Spin conditions in density-matrix bounds: cyclotrisilane (Si₃H₆) with Si1–H1 at 2.9 Å, (6e, 6o)

The model geometry is D3h, with these bond lengths in Å: Si1–Si2, Si1–Si3, Si2–Si3 2.34; Si1–H1, Si1–H2, Si2–H3, Si2–H4, Si3–H5, Si3–H6 1.47. Angle: H1–Si1–Si2 122°. Dihedral: Si3–Si1–Si2–H3 about −111°. From there Si1–H1 is set to 2.9 Å, the pieces moving rigidly. H is the Coulomb Hamiltonian of 6 electrons in the 6 natural orbitals of a CASSCF/6-31G solution, averaged equally over ³A′ and ¹A′, with 21 inner orbitals (13 a′, 8 a″) kept full. This finite model is defined by its integrals in double precision, and its lower bounds say nothing about the continuum.

Orbitals (Cs labels; main atomic weights):
1 (a′): σ(Si1–Si2, Si1–Si3); Si2/Si3 3p 47%, Si1 3s 29%
2 (a″): σ(Si1–Si2, Si1–Si3); Si1 3p 50%, Si2/Si3 3p 37%
3 (a′): σ(Si1–H1); H1 1s 51%, Si1 3p 38%
4 (a′): σ*(Si1–H1); H1 1s 48%, Si1 3p 36%
5 (a″): σ*(Si–Si); Si1 3p 48%, Si2/Si3 3p 34%
6 (a′): σ*(Si1–Si2, Si1–Si3); Si2/Si3 3p 32%, Si1 3p 26%, Si1 3s 21%

The determinant Φ with occupations |221100⟩ and unpaired spins up lies at −869.9461 hartree. E is H's lowest triplet eigenvalue, in millihartree (mEh) from there, and −E will be called the correlation energy. How much does each way of imposing the spin tighten the lower bound, and can the bounds order the triplet and the singlet of this H?

Energy bounds are rounded outwards (lower ones down, upper ones up). The gaps and percentages that follow come from the printed numbers.

⟨H⟩ is linear in the one- and two-electron density matrices (the moments), so its minimum under conditions that every state obeys is a lower bound, here certified in interval arithmetic. The minimizing moments are called the optimum. With annihilators a, occupations n = a†a and their total N, ⟨B†B⟩ ≥ 0 for any linear combination B of monomials aa (D), a†a† (Q) or a†a (G). For aaa (T1) or a†aa (T2), the three-electron terms cancel in ⟨B†B + BB†⟩ ≥ 0. T2′ is ⟨B†B + CC†⟩ ≥ 0, where C is of type a†aa and B adds single annihilators to it.

Full CI (93 ³A′ functions) gives a state Ψ with the leading weights |221100⟩ 0.968, |111111⟩ 0.0091, |201120⟩ 0.0090, |021102⟩ 0.0036, |201102⟩ 0.0020, |111210⟩ 0.0015 and occupations 1.977, 1.961, 1.001, 1.001, 0.035, 0.024. Ψ proves E ≤ −24.362 and is numerically exact, so a lower bound's gap to that is its own slack. The lowest singlet (¹A′, led by |222000⟩ 0.766, |220200⟩ 0.201) is at most −52.354, the lowest quintet (⁵A′, led by |211110⟩ 0.890, |121101⟩ 0.093) is at most 220.9 and the lowest septet (⁷A′, led by |111111⟩ 1.00) is at most 538.7.

With only ⟨X(N − 6)⟩ = 0, for X = 1 or a†a, every spin is admitted, so the singlet caps the bound at −52.354. ⟨X(S_z − 1)⟩ = 0 admits every S ≥ 1. ⟨S²⟩ = 2 on spin-averaged moments admits mixtures, such as 2/3 singlet and 1/3 quintet (2/3×0 + 1/3×6 = 2). Those trial states give 2/3×(−52.354) + 1/3×220.9 ≈ 38.7, which is above E, so this mixture does no harm. One can also fix ⟨S²⟩ together with any S_z of the triplet. In the top component, S_z = 1, which is Ψ's and has 4 ↑ and 2 ↓ electrons, ⟨S₋S₊⟩ = 2 − 1×2 = 0, so ⟨XS₊⟩ = 0 as well.

Lower bounds on E, with gaps over the correlation energy:
imposed | moments | DQG | DQG+T1 | DQG+T1+T2′ | seconds | ⟨S²⟩ at DQG
no spin | 204 | −56.9 (134%) | −53.3 (119%) | −52.5 (115%) | 0.04/0.07/0.4 | 0.00
S², averaged | 204 | −29.97 (23%) | −25.073 (2.9%) | −24.532 (0.70%) | 0.04/0.08/0.4 | 2.00
S_z = 1 alone | 500 | −25.774 (5.8%) | −24.436 (0.30%) | −24.369 (0.029%) | 0.2/0.3/1.9 | 2.00
S², S_z = 0 | 500 | −29.70 (22%) | −24.958 (2.4%) | −24.492 (0.53%) | 0.1/0.2/1.6 | 2.00
S², S_z = 1, S₊ | 500 | −25.733 (5.6%) | −24.435 (0.30%) | −24.368 (0.025%) | 0.2/0.3/1.8 | 2.00

The top component closes 76% of the averaged DQG gap. In a true triplet, the projection theorem gives that component's n↑, n↓ = n/2 ± 1/2 ⟨s·S⟩ for an orbital with occupation n and spin s. At the DQG optima (uncertified):
orbital | n↑, n↓ in Ψ | top component | averaged n | averaged ⟨s·S⟩ | implied n↑, n↓
1 | 0.990, 0.988 | 0.989, 0.986 | 1.971 | 0.005 | 0.988, 0.983
2 | 0.981, 0.980 | 0.981, 0.977 | 1.945 | 0.025 | 0.985, 0.960
3 | 0.999, 0.003 | 0.998, 0.004 | 1.033 | 0.973 | 1.003, 0.030
4 | 0.998, 0.003 | 0.997, 0.004 | 0.974 | 0.974 | 0.974, 0.000
5 | 0.019, 0.016 | 0.021, 0.017 | 0.044 | 0.014 | 0.029, 0.015
6 | 0.013, 0.011 | 0.013, 0.012 | 0.032 | 0.009 | 0.021, 0.012
No triplet has n₃↑ = 1.003.

Even in the top component, the DQG optimum violates T1, for example on orbitals 1, 2 [σ(Si1–Si2, Si1–Si3)], 5 [σ*(Si–Si)] and 6 [σ*(Si1–Si2, Si1–Si3)]. Take B₁ = a₅↓a₅↑a₂↑ and B₂ = a₆↑a₅↑a₁↓ (braces are anticommutators).
rounded mean of | Ψ | DQG
{B₁†, B₁} = n₂↑n₅↑n₅↓ + (1−n₂↑)(1−n₅↑)(1−n₅↓) = 1 − n₂↑ − n₅↑ − n₅↓ + n₂↑n₅↑ + n₂↑n₅↓ + n₅↑n₅↓ | 0.0033 | 0.0007
{B₂†, B₂} = n₁↓n₅↑n₆↑ + (1−n₁↓)(1−n₅↑)(1−n₆↑) | 0.0008 | −0.0002
{B₁†, B₂} = [n₅↑ + (1−n₅↑)]a†₂↑a†₅↓a₆↑a₁↓ = a†₂↑a†₅↓a₆↑a₁↓ | −0.0014 | −0.0015
The last column's −0.0002 for B₂ is already impossible, and the cross term makes it worse. For B = B₁ + B₂, ⟨B†B + BB†⟩ = 0.0007 − 0.0002 − 2×0.0015 = −0.0025, against 0.0013 in Ψ. Alone, this 2×2 block gives E ≥ −25.689, closing 3.2% of the gap.

There too, the DQG optimum violates T2, for example on orbitals 1 [σ(Si1–Si2, Si1–Si3)], 5 [σ*(Si–Si)] and 6 [σ*(Si1–Si2, Si1–Si3)]. Take B₁ = a†₆↓a₅↑a₁↓ and B₂ = a†₅↓a₆↑a₁↓.
rounded mean of | Ψ | DQG
{B₁†, B₁} = n₁↓n₅↑(1−n₆↓) + (1−n₁↓)(1−n₅↑)n₆↓ = n₆↓ + n₁↓n₅↑ − n₁↓n₆↓ − n₅↑n₆↓ | 0.0160 | 0.0161
{B₂†, B₂} = n₁↓(1−n₅↓)n₆↑ + (1−n₁↓)n₅↓(1−n₆↑) | 0.0041 | −0.0003
{B₁†, B₂} = −[n₁↓ + (1−n₁↓)]a†₅↑a†₅↓a₆↓a₆↑ = −a†₅↑a†₅↓a₆↓a₆↑ | −0.0057 | −0.0054
The last column's −0.0003 for B₂ is already impossible, and the cross term makes it worse. For B = B₁ + 2B₂, ⟨B†B + BB†⟩ = 0.0161 − 4×0.0003 − 4×0.0054 = −0.0067, against 0.0096 in Ψ. Alone, this 2×2 block gives E ≥ −25.670, closing 4.6% of the gap.

With averaged moments, the DQG optimum violates T1, for example on orbitals 2 [σ(Si1–Si2, Si1–Si3)], 3 [σ(Si1–H1)] and 5 [σ*(Si–Si)]. Take B₁ = a₅↑a₃↑a₂↓ and B₂ = a₅↑a₃↓a₂↑.
rounded mean of | averaged Ψ | DQG
{B₁†, B₁} = n₂↓n₃↑n₅↑ + (1−n₂↓)(1−n₃↑)(1−n₅↑) = 1 − n₂↓ − n₃↑ − n₅↑ + n₂↓n₃↑ + n₂↓n₅↑ + n₃↑n₅↑ | 0.006 | 0.006
{B₂†, B₂} = n₂↑n₃↓n₅↑ + (1−n₂↑)(1−n₃↓)(1−n₅↑) | 0.004 | −0.001
{B₁†, B₂} = [n₅↑ + (1−n₅↑)]a†₂↓a†₃↑a₃↓a₂↑ = a†₂↓a†₃↑a₃↓a₂↑ | 0.000 | 0.006
The last column's −0.001 for B₂ is already impossible, and the cross term makes it worse. For B = B₁ − B₂, ⟨B†B + BB†⟩ = 0.006 − 0.001 − 2×0.006 = −0.007, against 0.010 in the averaged Ψ.

The singlet is bounded with averaged moments and ⟨S²⟩ = 0. With the top component's bounds and the two trial energies, that encloses its height above the triplet.
conditions | singlet ≥ | at least | at most
DQG | −56.79 | −56.79 − (−24.362) = −32.428 | −52.354 − (−25.733) = −26.621
DQG+T1 | −53.134 | −53.134 − (−24.362) = −28.772 | −52.354 − (−24.435) = −27.919
DQG+T1+T2′ | −52.453 | −52.453 − (−24.362) = −28.091 | −52.354 − (−24.368) = −27.986
DQG proves that the singlet is the lower of the two in these orbitals, and the last rung pins the splitting to a width of 0.105, or 0.38% of the trial energies' difference.